BH⁵⁺ at a bond length of 0.2: a short moment bootstrap, with its complete proof

An electron moves around two fixed nuclei on the z axis: A, of charge 5, at z = −0.1, and B, of charge 1, at z = 0.1. The boron nucleus is A, not B. The electron's distances are a from A and b from B. E is the ground-state energy. In atomic units, without the constant Coulomb energy between A and B,
  H = −∇²/2 + V, with V = −5/a − 1/b.
A large variational calculation gives a computed E, which guides the searches but is not used in the proofs. The task is to bound E from both sides without a basis set, by a proof that can be checked by hand.

The configurations are |a − b| ≤ 0.2 ≤ a + b. Let c = (a² + b² − 0.04)/(2ab), the cosine of the angle between the directions to A and B. The lowest state is unique and has no nodes, so it is a function of a and b. With Δ = ∇²,
  |∇a|² = 1, |∇b|² = 1, ∇a·∇b = c, Δa = 2/a, Δb = 2/b.

Let ψ be the lowest state, ⟨X⟩ the mean of X with weight |ψ|², and g = ∇ ln ψ. For any function f, ⟨f(H − E)⟩ = 0, which after integrating by parts reads
  ⟨f|g|²/2 + f(V − E) − Δf/4⟩ = 0.
For any vector field Y, integrating by parts gives
  ⟨Y·g + div Y/2⟩ = 0,
where div(h∇v) = ∇h·∇v + hΔv. Here Y and ∇f must stay bounded near the charges, have no jumps, and grow at most like a power, so that no boundary term is left. The bootstrap keeps a few of these identities, forgets that they come from a wave function, and allows any probability distribution of the configuration and of g that satisfies them. The bound is the lowest energy of any allowed distribution. An identity that this distribution already satisfies can't improve it alone. One that it violates may not either, if other distributions tie with it. To prove a bound, add the identities with multipliers, so that f and Y become sums. Completing the square in g gives
  ⟨f(V − E) − Δf/4 + div Y/2 − |Y|²/(2f)⟩ ≤ 0, provided that f ≥ 0.
So if the function in these brackets is nowhere negative with E₀ in place of E, then (E − E₀)⟨f⟩ ≥ 0, and E ≥ E₀. “Proved” means that this was verified rigorously for all configurations by Bernstein subdivision. Proved bounds are rounded outwards, the window comes from the printed bounds, and its percentage is rounded up. Limits are for ε → 0⁺, and a vanishing probability can still add to a mean that is large there. The distributions are rounded, so they meet even the kept identities only to within about 3% of their terms.

Each round scans a list of 9 simple identities for single additions, taking each f with its matching Y. It also looks for groups, by adding all the identities up to some degree and, if they gain, dropping the least useful in turn. It sets aside additions that gain too little, are numerically doubtful, or would bring more than 6 new identities or 12 in all. Of the rest it keeps the one with the largest estimate of ln(old gap/new gap)/(n + 1), even if another has a better bound. Here n is the number of identities added, and the gap is to the computed E. Any other additions shown are picked afterwards, and only if their bounds are worse and don't nearly tie. The tests on the distributions also come afterwards, and play no part in the choice.

Start with (1), (2) and (3):
  (1) f = 1: ⟨|g|²⟩/2 − 5⟨1/a⟩ − ⟨1/b⟩ − E = 0.
  (2) Y = ∇a: ⟨∇a·g⟩ + ⟨1/a⟩ = 0.
  (3) Y = ∇b: ⟨∇b·g⟩ + ⟨1/b⟩ = 0.
With f = 1 and Y = 5∇a + ∇b, E ≥ −18 is proved.
The allowed distribution with the lowest energy is about this one (computed), which no wave function has:
  probability 1 at a = 0.5, b = 0.7 (on the axis, on the side of A), with g = −5∇a − ∇b
  probability 4.6ε at a = 0.2 + ε, b = ε (at B), with g = −5∇a − ∇b
  probability 4ε at a = ε, b = 0.2 + ε (at A), with g = −5∇a − ∇b

Round 1. Some of the candidate identities, tested on this distribution with E = −18:
  (4) f = b: ⟨b|g|²⟩/2 − ⟨1/b⟩/2 − 1 − 5⟨b/a⟩ − E⟨b⟩ = 0.
    Here the left side is 12.6 − 3.0 − 1.0 − 11.0 + 12.6 ≈ 10.2.
  (5) Y = b∇a: ⟨b∇a·g⟩ + ⟨b/a⟩ + ⟨c⟩/2 = 0.
    Here the left side is −4.20 + 2.20 + 0.50 ≈ −1.50.
  (6) Y = b∇b: ⟨b∇b·g⟩ + 3/2 = 0.
    Here the left side is −4.20 + 1.50 ≈ −2.70.
  (7) Y = a∇a: ⟨a∇a·g⟩ + 3/2 = 0.
    Here the left side is −3.00 + 1.50 ≈ −1.50.
  (8) f = a: ⟨a|g|²⟩/2 − ⟨1/a⟩/2 − 5 − ⟨a/b⟩ − E⟨a⟩ = 0.
    Here the left side is 9.00 − 3.00 − 5.00 − 1.63 + 9.00 ≈ 8.37.
  (9) Y = a∇b: ⟨a∇b·g⟩ + ⟨a/b⟩ + ⟨c⟩/2 = 0.
    Here the left side is −3.00 + 1.63 + 0.50 ≈ −0.87.
Adding identities to those kept so far would give (computed):
  (4), (5), (6) and (7): E ≥ −16.64
  (7), (8) and (9): E ≥ −17.63
Keep (4), (5), (6) and (7). Leaving one of them out would give, for example (computed):
  (4), (5) and (6) alone: E ≥ −17.66
  (4), (5) and (7) alone: E ≥ −16.83
With none left out, the optimum is near f = 1 + 0.605b and Y = (4.37 − 1.23a + 6.17b)∇a + (1.46 − 1.46b)∇b.
One more round was tried, but did not end in a better proved bound. The best bound proved along the way, by Bernstein subdivision, is E ≥ −16.65, with f = 1 + 0.574b and Y = (4.375 − 1.2a + 6b)∇a + (1.45 − 1.5b)∇b.

No short proof is found for E₀ = −16.7 or −16.8, so settle for E₀ = −16.9. Try larger and larger scales for the multipliers, rounding them to whole numbers one at a time and optimizing the rest again. The shortest proof found has f = 12 + 8b and Y = (53 − 15a + 75b)∇a + (18 − 17b)∇b. Then
  Δf = 16/b
  div Y = 106/a + 36/b − 96 + 150b/a + 75c
  |Y|² = (53 − 15a + 75b)² + (18 − 17b)² + 2c(18 − 17b)(53 − 15a + 75b)
  U = f(V − E₀) − Δf/4 + div Y/2 = −7/a + 2/b + 146.8 + 35b/a + 135.2b + 37.5c
No term of f is negative, so it remains to show that 2fU ≥ |Y|². Multiply by D = 50ab, which is positive:
  2DU = −75 + 200a − 700b + 1875a² + 14680ab + 5375b² + 13520ab²
  D|Y|² = −1908 + 540a − 898b + 47700a² + 156140ab + 50250b² − 13500a³ − 57050a²b + 353400ab² + 22450b³ + 24000a³b − 176250a²b² + 308450ab³ − 63750b⁴
  N = D(2fU − |Y|²) = 1008 + 1860a − 8102b − 25200a² + 21620ab + 8650b² + 13500a³ + 72050a²b − 73720ab² + 20550b³ − 24000a³b + 176250a²b² − 200290ab³ + 63750b⁴
Put a = 1/5 − v/5 + w and b = v/5 + w, with 0 ≤ v ≤ 1 and w ≥ 0. Then
  125N = 60000 + 137800v − 961000w − 318520v² + 902800vw + 3927000w² + 27862v³ − 362270v²w − 3997350vw² + 6052750w³ + 92858v⁴ + 607580v³w + 150000v²w² − 2439500vw³ + 1963750w⁴
    = 400(15 + 6v + 4w)(3 − 28w − 3v² + 25vw)² + (1 − v²)(1960 + 20000v + 36000w + 151v³)(2 − 19w)²/4 + 240w(2 − 19w)² + v(1 − v)²(82831 + 662815w + 700vw + 3000vw² + 502380v²w² + 99750vw³) + (1 − v)²(1 − v²)(4040 + 21449v + 32880w + 188890vw + 17150w² + 509455vw² + 99750w³) + 55vw + 895vw² + 1362960w³ + 74v³w + 1963750w⁴ + 2769v³w²/4 + 2149250v²w³ + 186021v⁵w + 82811v⁵w²/4
In the final forms, every term is a product of squares and of factors that are nonnegative in the allowed ranges, so N ≥ 0 everywhere, and E ≥ −16.9.

For an upper bound, try ψ = P exp(−S), with S = α(a + b) and P a polynomial. With the parameters optimized (computed), a constant polynomial gives −15.025. Add up to three more terms, one at a time, for as long as each closes at least 5% of the gap to the computed E and leaves the working short.
For the first of them, 13 candidates are tried. The best, and a few of those that do clearly worse, would give:
  b²: −16.218
  a⁴: −15.031
  (a − b)²: −15.041
  (a − b)³: −15.616
  b³: −15.601
Keep b².
The other 12 are tried for the next term, and are listed in the same way:
  a²: −16.229
  a: −16.238
  b⁴: −16.241
  b: −16.262
  a³: −16.219
Keep b.
The other 11 are tried for the next term, and are listed in the same way:
  a: −16.303
  b⁴: −16.341
  (a − b)⁴: −16.263
Keep b⁴.

Take S = 29(a + b)/6 and P = 1 + 11b² + 4b + 34b⁴. By the variational principle E ≤ ⟨WP² + |∇P|²/2⟩/⟨P²⟩, where ⟨X⟩ is now the mean of X with weight exp(−2S). Here
  W = V + ΔS/2 − |∇S|²/2 = −1/(6a) + 23/(6b) − 841(1 + c)/36
  P² = 1 + 8b + 38b² + 88b³ + 189b⁴ + 272b⁵ + 748b⁶ + 1156b⁸
  |∇P|²/2 = 2(2 + 11b + 68b³)²
Put a = 0.1(λ + μ) and b = 0.1(λ − μ). The volume element is proportional to λ² − μ², with μ from −1 to 1 and λ from 1 to ∞. Every integrand is then a polynomial times exp(−kλ), and the integrals Aₙ of λⁿ exp(−kλ) obey Aₙ = A₀ + nAₙ₋₁/k.
With the exact means, ⟨P²⟩ ≈ 8.11215 and ⟨WP² + |∇P|²/2⟩ ≈ −132.557, which proves E ≤ −16.340.

Together, −16.9 ≤ E ≤ −16.340, a window of 0.56. The continuum starts at 0, so the state is bound, and the window is at most 3.5% of its binding energy.